Casimir bounds for a Heisenberg magnet on a graph of six sites and eight bonds

Site i has spin sᵢ and spin vector Sᵢ (ħ = 1). Enclose the lowest eigenvalue E₀ of
  (a) H = 2S₁·S₂ + 2S₁·S₃ − S₂·S₃ + 2S₂·S₄ + 2S₃·S₄ − S₃·S₅ − S₃·S₆ + 2S₅·S₆, with all spins 1
  (b) H = S₁·S₂ + 2S₁·S₃ + S₂·S₃ + S₂·S₄ + 2S₃·S₄ + 2S₃·S₅ + 2S₃·S₆ + S₅·S₆, with all spins 1/2
  (c) H = 2S₁·S₂ + 2S₁·S₃ + 2S₂·S₃ + 2S₂·S₄ + 2S₃·S₄ + 2S₃·S₅ + 2S₃·S₆ + S₅·S₆, with spin 1/2 on sites 1, 3 and 4; 3/2 on sites 2, 5 and 6

(a) Giving each term its own lowest eigenvalue, E₀ ≥ −23. Larger blocks can do better, and the addition of angular momenta solves some of them.

If the spins of two groups of sites add up to p ≥ q, the scalar product of their spin vectors is at least −q(p + 1). Allowing stars (a site with some of its neighbours), write H as the sum of the left sides in
  −S₂·S₃ ≥ −1
  −S₃·S₅ ≥ −1
  −S₃·S₆ ≥ −1
  2S₅·S₆ ≥ −2·1·2 = −4
  2S₂·(S₁ + S₄) ≥ −2·1·3 = −6
  2S₃·(S₁ + S₄) ≥ −6
So E₀ ≥ −19. Allowing fully connected groups gains nothing. Allowing bipartite blocks (two groups with every bond between them) gains nothing.

For an upper bound, take the state with
  S₁ + S₄ (spin 2) and S₂ + S₃ (spin 2) coupled to spin 0, with scalar product −6
  the singlet S₅·S₆ = −2
In a group of sites at its largest spin p, Sᵢ acts as sᵢ/p times the group's spin, and an inner bond gives sᵢsⱼ. A bond between separate factors of the state gives ⟨Sᵢᶻ⟩⟨Sⱼᶻ⟩. This gives ⟨H⟩ = 2·(−3/2) + 2·(−3/2) − 1 + 2·(−3/2) + 2·(−3/2) + 2·(−2) = −17.

Hence −19 ≤ E₀ ≤ −17, a gap of 12% of the trial energy's depth below the spectrum's mean (at 0). Numerically (uncertified) E₀ ≈ −17.0000, so the lower bound has all of the slack.

(b) Term by term, E₀ ≥ −9.

Allowing stars, write H as the sum of the left sides in
  S₅·S₆ ≥ −(1/2)·(3/2) = −3/4
  S₂·(S₁ + S₄) ≥ −(1/2)·2 = −1
  S₃·(S₁ + S₄ + S₅ + S₆) ≥ −(1/2)·3 = −3/2
  S₃·(S₁ + S₂ + S₄ + S₅ + S₆) ≥ −(1/2)·(7/2) = −7/4
The shared terms add up: 1 + 1 = 2 for S₁·S₃, S₃·S₄, S₃·S₅, S₃·S₆. So E₀ ≥ −5.

Over all pairs of a group with total spin S, Σ Sᵢ·Sⱼ = [S(S+1) − Σ sᵢ(sᵢ+1)]/2. Allowing fully connected groups, write H as the sum of the left sides in
  (1/2)S₂·(S₁ + S₄) ≥ −(1/2)·(1/2)·2 = −1/2
  (1/2)S₃·(S₁ + S₄) ≥ −1/2
  S₃·(S₁ + S₄ + S₅ + S₆) ≥ −3/2
  (1/2)[S₁·S₂ + S₁·S₃ + S₂·S₃] ≥ (1/2)(3/4 − 3·(3/4))/2 = −3/8
  (1/2)[S₂·S₃ + S₂·S₄ + S₃·S₄] ≥ −3/8
  S₃·S₅ + S₃·S₆ + S₅·S₆ ≥ (3/4 − 3·(3/4))/2 = −3/4
Here 1/2 + 1/2 = 1 for S₁·S₂, S₂·S₄, S₂·S₃; 1/2 + 1 + 1/2 = 2 for S₁·S₃, S₃·S₄; 1 + 1 = 2 for S₃·S₅, S₃·S₆. So E₀ ≥ −4. Allowing bipartite blocks gains nothing.

For an upper bound, take the state with
  S₁ + S₄ (spin 1) and S₂ + S₃ (spin 1) coupled to spin 0, with scalar product −2
  the singlet S₅·S₆ = −3/4
This gives ⟨H⟩ = −1/2 + 2·(−1/2) + 1/4 − 1/2 + 2·(−1/2) − 3/4 = −7/2 = −3.5.

Hence −4 ≤ E₀ ≤ −3.5, a gap of 14% of the trial energy's depth below the spectrum's mean (at 0). Numerically E₀ ≈ −3.5000, so the lower bound has all of the slack.

(c) Term by term, E₀ ≥ −77/4.

Allowing stars, write H as the sum of the left sides in
  S₅·S₆ ≥ −(3/2)·(5/2) = −15/4
  2S₂·(S₁ + S₄) ≥ −2·1·(5/2) = −5
  2S₃·(S₁ + S₂ + S₄ + S₅ + S₆) ≥ −2·(1/2)·(13/2) = −13/2
So E₀ ≥ −61/4 = −15.25.

Allowing fully connected groups, write H as the sum of the left sides in
  S₁·(S₂ + S₃) ≥ −3/2
  S₂·(S₁ + S₄) ≥ −1·(5/2) = −5/2
  S₃·(S₁ + S₂ + S₄ + S₅ + S₆) ≥ −(1/2)·(13/2) = −13/4
  S₂·S₃ + S₂·S₄ + S₃·S₄ ≥ (3/4 − 15/4 − 2·(3/4))/2 = −9/4
  S₃·S₅ + S₃·S₆ + S₅·S₆ ≥ (3/4 − 3/4 − 2·(15/4))/2 = −15/4
Here 1 + 1 = 2 for S₁·S₂, S₁·S₃, S₂·S₄, S₂·S₃, S₃·S₄, S₃·S₅, S₃·S₆. So E₀ ≥ −53/4 = −13.25. Allowing bipartite blocks gains nothing.

For an upper bound, take the state with
  S₂ and S₁ + S₃ + S₄ (spin 3/2) coupled to spin 0, with scalar product −15/4
  the singlet S₅·S₆ = −15/4
This gives ⟨H⟩ = 2·(−5/4) + 2·(1/4) + 2·(−5/4) + 2·(−5/4) + 2·(1/4) − 15/4 = −41/4 = −10.25.

Hence −13.25 ≤ E₀ ≤ −10.25, a gap of 29% of the trial energy's depth below the spectrum's mean (at 0). Numerically E₀ ≈ −10.2500, so the lower bound has all of the slack.